Moment hierarchy for a compass-type model on the body-centred cubic lattice

Spins 1/2 with Pauli matrices σ = (X, Y, Z) sit on the infinite body-centred cubic lattice. Its 3D cell has one site (A), and A(1,0,0) is A shifted by (1,0,0) cells. Each cell's four bonds are equivalent, with K = 1: x-bonds A–A(1,0,0), A–A(0,0,1); y-bonds A–A(0,1,0), A–A(1,1,1).
H = Σ K σᵞᵢσᵞⱼ counts each bond once. Here γ is the bond's own axis. Bound the ground-state energy per site, e.

Bounds are rounded outwards (lower ones down, upper ones up). Gaps and percentages come from the printed numbers.

Let k be the mean of ⟨σᵞσᵞ⟩ over the bonds. Then e = 4k. A symmetry that permutes the bonds' axes permutes X, Y and Z with them, by a rotation that includes time reversal if the permutation is odd. Squares give a first bound. Products are symmetrized, so that anticommuting strings cancel, and a string outside H is bounded by ±1.
Call A site 0 and A(1,0,0), A(−1,0,0), A(0,0,1), A(0,0,−1), A(0,1,0), A(0,−1,0), A(1,1,1), A(−1,−1,−1) sites 1 to 8, with T₁ = X₀X₁+X₀X₂+X₀X₃+X₀X₄+Y₀Y₅+Y₀Y₆+Y₀Y₇+Y₀Y₈. For V = 5.7 + T₁,
  0 ≤ V² = 32.49 + 11.4 T₁ + T₁².
On average T₁ = 8k and T₁² ≤ 32, so 91.2 k ≥ −64.49.
Multiplying by 0.04386 gives e ≥ −2.82854 + R, with the remainder R = −0.00004 k (rounded away from zero). Since k ≤ 1, R ≥ −0.00004. So e ≥ −2.8286.

Any state bounds e from above. These repeat a unit along the given cell vectors, perhaps with commuting or disjoint gates on top, so that interval arithmetic can evaluate them on the infinite lattice.
optimized unit | repeated by | e ≤
two unentangled spins | (1,1,0) (1,0,1) (0,1,1) | −2 + 10⁻⁶
two spins with 8 commuting gates exp(−iθSᶻSᶻ), one a bond, in local axes | (1,1,0) (1,0,1) (0,1,1) | −2.1221
one 16-site cluster | (3,2,2) (1,0,−2) (0,2,0) | −2.0645
one 16-site cluster joined by four 4-site gates | (3,1,1) (1,1,3) (0,2,0) | −2.1096

The matrix ⟨P†Q⟩ over any list of operators is positive semidefinite in every state. A ground state averaged over symmetries keeps its energy, so entries can be equated under translations and 16 point operations, and many vanish or coincide by spin symmetries and time reversal. Optimizing over the remaining entries, or moments, is a semidefinite program, whose dual certificate is verified in interval arithmetic. The list is centred on A, with 1 included, and reach is the sum of an operator's sites' distances from the centre, in bonds. For example, with A, A(1,0,0), A(0,1,0), A(−1,0,0) as sites 0 to 3, the matrix's real part includes
P \ Q | X₀ | X₁ | X₃ | iZ₀Y₂
X₀ | 1 | k | k | k
X₁ | k | 1 | ⟨X₁X₃⟩ | 0
X₃ | k | ⟨X₁X₃⟩ | 1 | 0
iZ₀Y₂ | k | 0 | 0 | 1

rung | operators added (how many) | moments | e ≥ | relative gap to −2.1221 | seconds
1 | X, Y, Z to reach 1 (27); H's own bond strings to reach 1 (8) | 5 | −2.8285 | 33% | <0.1
2 | X, Y, Z to reach 4 (567); H's own bond strings to reach 5 (216) | 282 | −2.8285 | 33% | 0.9
3 | other Pauli strings on bonds to reach 5 (1728) | 473 | −2.2332 | 5.2% | 1
4 | products of spins two steps apart to reach 2 (486) | 989 | −2.1920 | 3.3% | 3
5 | three-spin products to reach 2 (756) | 1247 | −2.1903 | 3.2% | 5
6 | other Pauli strings on bonds to reach 7 (4096); three-spin products to reach 4 (3564) | 3996 | −2.1811 | 2.8% | 37
Three-spin products live on connected triples.

Starting from rung 5's −2.1903, each group of operators is either dropped or extended by one shell, and the extensions' gains were used to choose rung 6:
operators | e ≥ if dropped | next reach (how many) | moments | e ≥ if extended
X, Y, Z | −2.2556 | not run | – | –
H's own bond strings | −2.1905 | not run | – | –
other Pauli strings on bonds | −2.2389 | 7 (4096) | 1553 | −2.1866
products of spins two steps apart | −2.2180 | not run | – | –
three-spin products | −2.1920 | 3 (2268) | 1417 | −2.1866
Dropping X, Y, Z costs most, 0.0653 or 96% of that rung's gap.

Rung 6 raises the −2.8286 worked out above to −2.1811, with a separate certificate that isn't printed. So −2.1811 ≤ e ≤ −2.1221, which is 0.1221 to 0.1811 below the unentangled state's −2. Diagonalizing 16 sites with periods (2,2,0) (2,0,2) (0,2,2) gives an uncertified −2.2129, which the lower bound rules out for the infinite lattice.